Closed-form bounds for stilbene in the Hubbard model

The molecule is C₁₄H₁₂, with the SMILES C(=Cc1ccccc1)c1ccccc1. Its 14 carbons, numbered in that order, have one π orbital each, and the 15 bonds are 1–2–…–8, 9–10–11–12–13–14, 1–9, 3–8 and 9–14. The Hamiltonian is H = −t Σ hᵢⱼ + U Σ nᵢ↑nᵢ↓, where hᵢⱼ = Σσ (c†ᵢσ cⱼσ + h.c.) hops along a bond. Here t = 1 and U = 2, so energies are in units of t.

We bracket E₀, the lowest energy of this finite lattice model with 14 π electrons, from the bond graph and its spectrum. Working figures are rounded, while bounds come from interval arithmetic.

Bounds are rounded outwards (lower ones down, upper ones up), and working figures to the nearest. Gaps and percentages come from the printed bounds, and a percentage after “at least” is rounded down.

The graph is bipartite, with the seven atoms 1, 3, 5, 7, 10, 12 and 14 on one sublattice and seven on the other, so by Lieb's theorem the ground state has spin 0. Its adjacency matrix A has no zero eigenvalues, and the eigenvalues are ±x, where y = x² solves y⁷ − 15y⁶ + 87y⁵ − 250y⁴ + 383y³ − 311y² + 121y − 16 = 0. So x = 2.2105, 2.0641, 1.5047, 1.1554, 1 (twice) and 0.5043. Dropping the repulsion gives E₀ ≥ −2Σx ≥ −18.878.

At half filling the repulsion equals Σ(nᵢ − 1)². Shared equally among each atom's bonds, it leaves 15 dimers, whose lowest states are singlets at w/2 − √(w²/4 + 4), with w the mean of 2/degree over the two ends.

degrees | bonds | w | energy ≥
2 and 2 | 9 | 1 | −1.5616
2 and 3 | 6 | 5/6 | −1.6263

These add up to −23.8122, worse than dropping the repulsion. Give each atom all of its repulsion and half of each hop. Its d neighbours act as one orbital with hopping √d/2, so that star's lowest energy is 0.5 − √(0.25 + d). With 12 of degree 2 and two of degree 3, E₀ ≥ −12×1.0000 − 2×1.3028 = −14.6056.

Langer and Mattis's bound splits H − 7 by spin, into two copies of Tσ + 0.5Σsᵢ(nᵢσ − ½), where Tσ is one spin's hopping and sᵢ = 2nᵢ,−σ − 1 = ±1 is conserved. With s the diagonal matrix of those signs, each is at least −½tr√(A² + 0.25 − 0.5(As + sA)). Changing sign on one sublattice reverses only the last term, so by concavity it can be dropped:
E₀ ≥ 7 − tr√(A² + 0.25) ≈ 7 − 2(2.2663 + 2.1238 + 1.5856 + 1.2589 + 2×1.1180 + 0.7102) = −13.3616, and the certified bound is E₀ ≥ −13.362.

From above, the free determinant has double occupancy 1/4 on each atom, so E₀ ≤ 7 − 2Σx ≤ −11.877.

The free determinant Φ can also be mixed with Σ(nᵢ↑ − ½)(nᵢ↓ − ½)Φ. Φ's bond orders pᵢⱼ = (sign A)ᵢⱼ are 0.820 (1–2), 0.431 (1–9), 0.601 (3–4), 0.681 (4–5) and 0.657 (5–6) up to symmetry. Before rounding, they have Σp⁴ = 2.7187 over all pairs and Σp³ = 3.9783 over bonds. By Wick's theorem the new state has norm² v = (14 + 2×2.7187)/16 = 1.2148, and lies (18.8780 + 2×3.9783)/(4v) = 5.5224 above Φ. This two-state mixture has about −11.8780 + 2.7612 − √(2.7612² + 4v), and gives E₀ ≤ −12.649.

With the two-state mixture, −13.362 ≤ E₀ ≤ −12.649, a gap of 5.6% of that state's binding energy from separate atoms. A matrix-product state of bond dimension 200 reaches −12.832, so at least 25% of that gap is on the upper side. The ground state is also a trial state at any other U′, with energy E₀ + (U′ − 2)D, where D = Σ⟨nᵢ↑nᵢ↓⟩. Langer and Mattis's bound is −17.228 at U′ = 0.5 and −10.704 at U′ = 3.5, so (−10.704 + 12.832)/1.5 ≤ D ≤ (−12.832 + 17.228)/1.5. The mean double occupancy D/14 therefore lies between 0.101 and 0.210.